Ising network of six spins with a uniform cavity mode

With Pauli matrices X, Y, Z, and no cut-off on the quanta, whose energy is the unit,
H = h + a†a + gV(a + a†), g = 0.4,
h = 0.5(X₁ + X₂ + X₃ + X₄ + X₅ + X₆) + 0.5(Z₁Z₂ + Z₁Z₆ + Z₂Z₃ + Z₂Z₄ + Z₂Z₅ + Z₃Z₄ + Z₃Z₅ + Z₃Z₆ + Z₄Z₅),
V = X₁ + X₂ + X₃ + X₄ + X₅ + X₆.
Enclose the lowest energy E.

Bounds are rounded outwards (lower ones down, upper ones up). Gaps come from the printed numbers.

h has the lowest level −3.812. With |A|² = A†A, dropping |a + gV|² leaves h − 0.16V² ≥ −9.036, where
V² = 6 + 2(X₁X₂ + X₁X₃ + X₁X₄ + X₁X₅ + X₁X₆ + X₂X₃ + X₂X₄ + X₂X₅ + X₂X₆ + X₃X₄ + X₃X₅ + X₃X₆ + X₄X₅ + X₄X₆ + X₅X₆).
The bound ignores the commutators
C = [h, V] = i(Y₁Z₂ + Z₁Y₂ + Y₁Z₆ + Z₁Y₆ + Y₂Z₃ + Z₂Y₃ + Y₂Z₄ + Z₂Y₄ + Y₂Z₅ + Z₂Y₅ + Y₃Z₄ + Z₃Y₄ + Y₃Z₅ + Z₃Y₅ + Y₃Z₆ + Z₃Y₆ + Y₄Z₅ + Z₄Y₅),
D = [V, C] = 4(Y₁Y₂ − Z₁Z₂ + Y₁Y₆ − Z₁Z₆ + Y₂Y₃ − Z₂Z₃ + Y₂Y₄ − Z₂Z₄ + Y₂Y₅ − Z₂Z₅ + Y₃Y₄ − Z₃Z₄ + Y₃Y₅ − Z₃Z₅ + Y₃Y₆ − Z₃Z₆ + Y₄Y₅ − Z₄Z₅),
C†C = 18 + 2(X₁X₂ + Y₁Y₄ + Z₁Z₄ + Y₁Y₅ + Z₁Z₅ + X₁X₆ + X₂X₃ + X₂X₄ + X₂X₅ + X₃X₄ + X₃X₅ + X₃X₆ + X₄X₅ + Y₄Y₆ + Z₄Z₆ + Y₅Y₆ + Z₅Z₆) + 4(Y₁Y₃ + Z₁Z₃ + Y₂Y₃ + Z₂Z₃ + Y₂Y₄ + Z₂Z₄ + Y₂Y₅ + Z₂Z₅ + Y₂Y₆ + Z₂Z₆ + Y₃Y₄ + Z₃Z₄ + Y₃Y₅ + Z₃Z₅ + Y₄Y₅ + Z₄Z₅) + 2(Y₁Z₂Y₃Z₄ + Y₁Z₂Z₃Y₄ + Z₁Y₂Y₃Z₄ + Z₁Y₂Z₃Y₄ + Y₁Z₂Y₃Z₅ + Y₁Z₂Z₃Y₅ + Z₁Y₂Y₃Z₅ + Z₁Y₂Z₃Y₅ + Y₁Y₂Z₃Z₆ + Y₁Z₂Z₃Y₆ + Z₁Y₂Y₃Z₆ + Z₁Z₂Y₃Y₆ + Y₁Z₂Y₄Z₅ + Y₁Z₂Z₄Y₅ + Z₁Y₂Y₄Z₅ + Z₁Y₂Z₄Y₅ + Y₁Y₂Z₄Z₆ + Y₁Z₂Y₄Z₆ + Z₁Y₂Z₄Y₆ + Z₁Z₂Y₄Y₆ + Y₁Y₂Z₅Z₆ + Y₁Z₂Y₅Z₆ + Z₁Y₂Z₅Y₆ + Z₁Z₂Y₅Y₆ + Y₁Y₃Z₄Z₆ + Y₁Z₃Y₄Z₆ + Z₁Y₃Z₄Y₆ + Z₁Z₃Y₄Y₆ + Y₁Y₃Z₅Z₆ + Y₁Z₃Y₅Z₆ + Z₁Y₃Z₅Y₆ + Z₁Z₃Y₅Y₆ + Y₁Y₄Z₅Z₆ + Y₁Z₄Y₅Z₆ + Z₁Y₄Z₅Y₆ + Z₁Z₄Y₅Y₆ + Y₂Y₃Z₄Z₆ + Y₂Z₃Z₄Y₆ + Z₂Y₃Y₄Z₆ + Z₂Z₃Y₄Y₆ + Y₂Y₃Z₅Z₆ + Y₂Z₃Z₅Y₆ + Z₂Y₃Y₅Z₆ + Z₂Z₃Y₅Y₆ + Y₃Y₄Z₅Z₆ + Y₃Z₄Y₅Z₆ + Z₃Y₄Z₅Y₆ + Z₃Z₄Y₅Y₆) + 4(Y₁Z₂Y₃Z₆ + Z₁Y₂Z₃Y₆ + Y₂Y₃Z₄Z₅ + Y₂Z₃Y₄Z₅ + Y₂Z₃Z₄Y₅ + Z₂Y₃Y₄Z₅ + Z₂Y₃Z₄Y₅ + Z₂Z₃Y₄Y₅).

Eigenstates have ⟨[H, Va]⟩ = ⟨(C − V)a − gV²⟩ = 0. Adding cg times this and its adjoint turns the square into |a + g(1 − c)V − gcC|², and leaves h − g²[(1 + c²)V² − c(1 − c)D + c²C†C]. Its lowest level, a lower bound on E for any c, is at least −9.013 at c = 0.02, −9.006 at 0.03, −9.001 at 0.05, −9.037 at 0.1 and −9.143 at 0.15 (near the best of eleven values tried, 20 ms in all). For c = 0.05 the operator is
h − 0.1604V² + 0.0076D − 0.0004C†C.

The adiabatic bound works with the coordinate q = (a + a†)/2 instead. The zero-point energy of an oscillator of frequency κ gives a†a ≥ (1 − κ²)q² − (1 − κ)/2, and what is left can be minimized at each q. The lowest level of h + 0.8qV is concave in q, so it lies above its chords, and its slope is at most 4.8 in size. At q = −2.8, −2.4, …, 2.8 it is at least −10.718, −8.853, −7.015, −5.237, −3.631, −2.616, −2.689, −3.813, −5.454, −7.242, −9.085, −10.953, −12.836, −14.727, −16.625. With κ = 0.05 the worst piece is −3.381 − 4.7275q + 0.9975q² − 0.475, at q ≈ 2.370, so E ≥ −9.458. A finer and wider grid gives −9.458 at κ = 0.05, and a coherent state at q = 2.4 gives E ≤ −8.966.

Ritz gives −5.451 with 1 quantum, −6.503 with 2, −7.747 with 4, −8.735 with 8 and −8.97200 with 16. From below, E ≥ x if every 64×64 pivot Fₙ = h + n − x − (n + 1)g²VFₙ₊₁⁻¹V is positive, where a completed square shows Fₙ ≥ n/2 for large n. With that and Ritz at 45 quanta, E is in [−8.9726332, −8.9726331] (0.2 s). Relative to the shift from h's level (≈ 5.16) the gaps are 1.2% (square), 0.55% (commutator) and 9.4% (adiabatic).

uncertified means | h | V² | D | C†C
lowest level at c = 0 | −3.45 | 34.89 | 8.77 | 35.03
at c = 0.05 | −3.41 | 35.14 | 7.69 | 35.37
Ritz state, with ⟨a†a⟩ ≈ 5.6 | −3.36 | 35.33 | 6.78 | 35.90

As g varies, with the lower bounds on the left:
g | square | commutator (c) | adiabatic (κ) | E | coherent state
0.1 | −4.083 | −4.071 (0.1) | −4.382 (0.5) | [−4.057, −4.056] | −4.046
0.2 | −4.982 | −4.951 (0.1) | −5.357 (0.2) | [−4.920, −4.919] | −4.904
0.3 | −6.625 | −6.590 (0.05) | −7.027 (0.1) | [−6.554, −6.553] | −6.542
0.4 | −9.036 | −9.001 (0.05) | −9.458 (0.05) | [−8.973, −8.972] | −8.966
0.6 | −16.114 | −16.090 (0.03) | −16.570 (0) | [−16.072, −16.071] | −16.062
0.8 | −26.135 | −26.120 (0.02) | −26.607 (0) | [−26.107, −26.106] | −26.104